Testing second-order perturbation theory for a quadratic-plus-quartic potential in two dimensions

(a) A particle in two dimensions has H = −∇² + V with V = r⁴/10 + 4r²/5 (ħ²/2m = 1). E₀ is its lowest energy. Let C be the energy through second order in P = r⁴/10 − r²/5. First order is too high and the second-order term is negative, which suggests E₀ ≥ C. Prove or refute this.
(b) E₀ is its lowest energy with angular momentum ℓ = 1. The rest is as in (a).
(c) E₀ is its lowest energy with angular momentum ℓ = 2. The rest is as in (a).

Bounds are rounded outwards (lower ones down, upper ones up), and energy variances are rounded up. Gaps and percentages come from the rounded numbers as printed.

(a) The ground state has no node, so work among radial states. Here ∇²ψ = ψ″ + ψ′/r, with weight r.

Without P the state is φ = e^(−r²/2), at energy 2. Averaging over the normalized φ², ⟨rⁿ⁺²⟩/⟨rⁿ⟩ = (n + 2)/2, so ⟨r²⟩ = 1, ⟨r⁴⟩ = 2, ⟨r⁶⟩ = 6 and ⟨r⁸⟩ = 24. Then the first order is ⟨r⁴/10 − r²/5⟩ = 1/5 − 1/5 = 0. The correction gφ solves −∇²g + 2rg′ = r²/5 − r⁴/10, and matching powers gives g = −r⁴/80. The second order is
  ⟨gP⟩ = ⟨−r⁸/800 + r⁶/400⟩ = −3/100 + 3/200 = −3/200
so C = 2 − 3/200 = 397/200 = 1.985.

Let E₁ be the next level in this sector. The harmonic potential V₀ = 25r²/16 has levels eₙ = (5/4)(4n + 2). Since
  V − V₀ + 3/2 = r⁴/10 − 61r²/80 + 3/2 = (1/10)(r² − 61/16)² + 119/2560 ≥ 0
min–max gives E₁ ≥ 15/2 − 3/2 = 6. If E₁ ≥ ρ, then (H − E₀)(H − ρ) ≥ 0, so a state of mean energy η < ρ and variance σ² gives Temple's bounds η − σ²/(ρ − η) ≤ E₀ ≤ η.

For ψ = φ = e^(−11r²/20), (H − 11/5)ψ = (r⁴/10 − 41r²/100)φ. Averaging over the normalized φ², ⟨rⁿ⁺²⟩/⟨rⁿ⟩ = 5(n + 2)/11, so ⟨r²⟩ = 10/11, ⟨r⁴⟩ = 200/121, ⟨r⁶⟩ = 6000/1331 and ⟨r⁸⟩ = 240000/14641. Then
  (ψ, (H − 11/5)ψ) = ⟨r⁴/10 − 41r²/100⟩ = 20/121 − 41/110 = −251/1210
  ‖(H − 11/5)ψ‖² = ⟨r⁸/100 − 41r⁶/500 + 1681r⁴/10000⟩ = 2400/14641 − 492/1331 + 1681/6050 = 52801/732050
so η = 11/5 − 251/1210 = 2411/1210 and σ² = 52801/732050 − (251/1210)² < 0.0291. Thus E₀ ≥ 2411/1210 − 0.0291/(6 − 2411/1210) > 1.98530. That exceeds C, so the claim is true here.

So 1.98530 ≤ E₀ ≤ 1.99257, a gap of 0.37% of the zero-point energy. Numerically (uncertified) E₀ ≈ 1.989288. On the same scale the lower bound misses it by 0.20%, and the upper by 0.16%. C = 1.985 lies below the numerical E₀ by 0.22% of that scale.

(b) Writing ψ = re^(iθ)f(r) makes f a radial function in 4 dimensions, with ∇²f = f″ + 3f′/r and weight r³.

Without P the state is φ = e^(−r²/2), at energy 4. Averaging over the normalized φ², ⟨rⁿ⁺²⟩/⟨rⁿ⟩ = (n + 4)/2, so ⟨r²⟩ = 2, ⟨r⁴⟩ = 6 and ⟨r⁸⟩ = 120. Then the first order is ⟨r⁴/10 − r²/5⟩ = 3/5 − 2/5 = 1/5. The correction gφ solves −∇²g + 2rg′ = −r⁴/10 + r²/5 + 1/5, and matching powers gives g = −r⁴/80 − r²/40. The second order is
  ⟨g(P − 1/5)⟩ = ⟨−r⁸/800 + 3r⁴/400 + r²/200⟩ = −3/20 + 9/200 + 1/100 = −19/200
so C = 4 + 1/5 − 19/200 = 821/200 = 4.105.

For real W(r), integrating ‖f′ + Wf‖² by parts gives H = A†A + U, with A = d/dr + W and U = V + div W − W², where div W = W′ + 3W/r (it is enough to treat f that vanish near r = 0). As A†A ≥ 0, E₀ ≥ inf U, and a number lies under U if the difference can be written with no negative term. With W = kr² + br + a, U = (1/10 − k²)r⁴ − 2bkr³ + (−2ak − b² + 4/5)r² + (5k − 2ab)r + 4b − a² + 3a/r, and inf U is largest near a = 0.0757, b = 0.855 and k = 0.150. For W = 7r²/50 + 22r/25 + 3/50,
  div W = 7r/10 + 88/25 + 9/(50r) and W² = 49r⁴/2500 + 154r³/625 + 989r²/1250 + 66r/625 + 9/2500
  U = 201r⁴/2500 − 154r³/625 + 11r²/1250 + 743r/1250 + 8791/2500 + 9/(50r)
  r(U − 2059/500) = 201r⁵/2500 − 154r⁴/625 + 11r³/1250 + 743r²/1250 − 376r/625 + 9/50 = (r − 2/3)²[(r − 5/3)²(201r/2500 + 7721/81250) + (1372/40625)(r − 395/224)²] + (1/256)(r − 2)² + 83r/180000 + 31/81000 ≥ 0
so E₀ ≥ 2059/500 = 4.118. That exceeds C, so the claim is true here.

Upper bound. The mean energy of any trial state is at least E₀. The state f = e^(−ar²/2) has ⟨rⁿ⁺²⟩/⟨rⁿ⟩ = (n + 4)/(2a), and kinetic energy 2a. So ⟨H⟩ = 2a + 3/(5a²) + 8/(5a), which has a minimum near a = 1.15, and a = 7/6 gives E₀ ≤ 7/3 + 108/245 + 48/35 = 3047/735 < 4.1456.

So 4.1180 ≤ E₀ ≤ 4.1456, a gap of 0.67% of the height above the bottom of the well. Numerically (uncertified) E₀ ≈ 4.13855. On the same scale the lower bound misses it by 0.50%, and the upper by 0.17%. C = 4.105 lies below the numerical E₀ by 0.81% of that scale.

(c) Writing ψ = r²e^(2iθ)f(r) makes f a radial function in 6 dimensions, with ∇²f = f″ + 5f′/r and weight r⁵.

Without P the state is φ = e^(−r²/2), at energy 6. Averaging over the normalized φ², ⟨rⁿ⁺²⟩/⟨rⁿ⟩ = (n + 6)/2, so ⟨r²⟩ = 3, ⟨r⁴⟩ = 12, ⟨r⁶⟩ = 60 and ⟨r⁸⟩ = 360. Then the first order is ⟨r⁴/10 − r²/5⟩ = 6/5 − 3/5 = 3/5. The correction gφ solves −∇²g + 2rg′ = −r⁴/10 + r²/5 + 3/5, and matching powers gives g = −r⁴/80 − r²/20. The second order is
  ⟨g(P − 3/5)⟩ = ⟨−r⁸/800 − r⁶/400 + 7r⁴/400 + 3r²/100⟩ = −9/20 − 3/20 + 21/100 + 9/100 = −3/10
so C = 6 + 3/5 − 3/10 = 63/10 = 6.3.

For real W(r), integrating ‖f′ + Wf‖² by parts gives H = A†A + U, with A = d/dr + W and U = V + div W − W², where div W = W′ + 5W/r (it is enough to treat f that vanish near r = 0). With W = br² + ar, U = (1/10 − b²)r⁴ − 2abr³ + (4/5 − a²)r² + 7br + 6a, and inf U is largest near a = 1.05 and b = 0.0730. For W = r²/16 + 17r/16,
  div W = 7r/16 + 51/8 and W² = r⁴/256 + 17r³/128 + 289r²/256
  U = 123r⁴/1280 − 17r³/128 − 421r²/1280 + 7r/16 + 51/8
  U − 101/16 = (r − 5/3)²(123r²/1280 + 3r/16 + 3/160) + (1/96)(r − 1)² ≥ 0
so E₀ ≥ 101/16 = 6.3125. That exceeds C, so the claim is true here.

Upper bound. The state f = e^(−ar²/2) has ⟨rⁿ⁺²⟩/⟨rⁿ⟩ = (n + 6)/(2a), and kinetic energy 3a. So ⟨H⟩ = 3a + 6/(5a²) + 12/(5a), which has a minimum near a = 1.21, and a = 5/4 gives E₀ ≤ 15/4 + 96/125 + 48/25 = 3219/500 = 6.438.

A more flexible state does better. Take f = (1 + r²/4)φ with φ = e^(−3r²/4), so that f′/φ = −3r³/8 − r. Averaging over the normalized φ², ⟨rⁿ⁺²⟩/⟨rⁿ⟩ = (n + 6)/3, so ⟨r²⟩ = 2, ⟨r⁴⟩ = 16/3, ⟨r⁶⟩ = 160/9 and ⟨r⁸⟩ = 640/9. Then
  norm = ⟨r⁴/16 + r²/2 + 1⟩ = 1/3 + 1 + 1 = 7/3
  kinetic = ⟨9r⁶/64 + 3r⁴/4 + r²⟩ = 5/2 + 4 + 2 = 17/2
  potential = ⟨r⁸/160 + r⁶/10 + r⁴/2 + 4r²/5⟩ = 4/9 + 16/9 + 8/3 + 8/5 = 292/45
and E₀ ≤ (17/2 + 292/45)/(7/3) = 1349/210 < 6.42381.

So 6.31250 ≤ E₀ ≤ 6.42381, a gap of 1.7% of the height above the bottom of the well. Numerically (uncertified) E₀ ≈ 6.423085. On the same scale the lower bound misses it by 1.7%, and the upper bounds 6.43800 and 6.42381 by 0.23% and 0.011%. C = 6.3 lies below the numerical E₀ by 1.9% of that scale.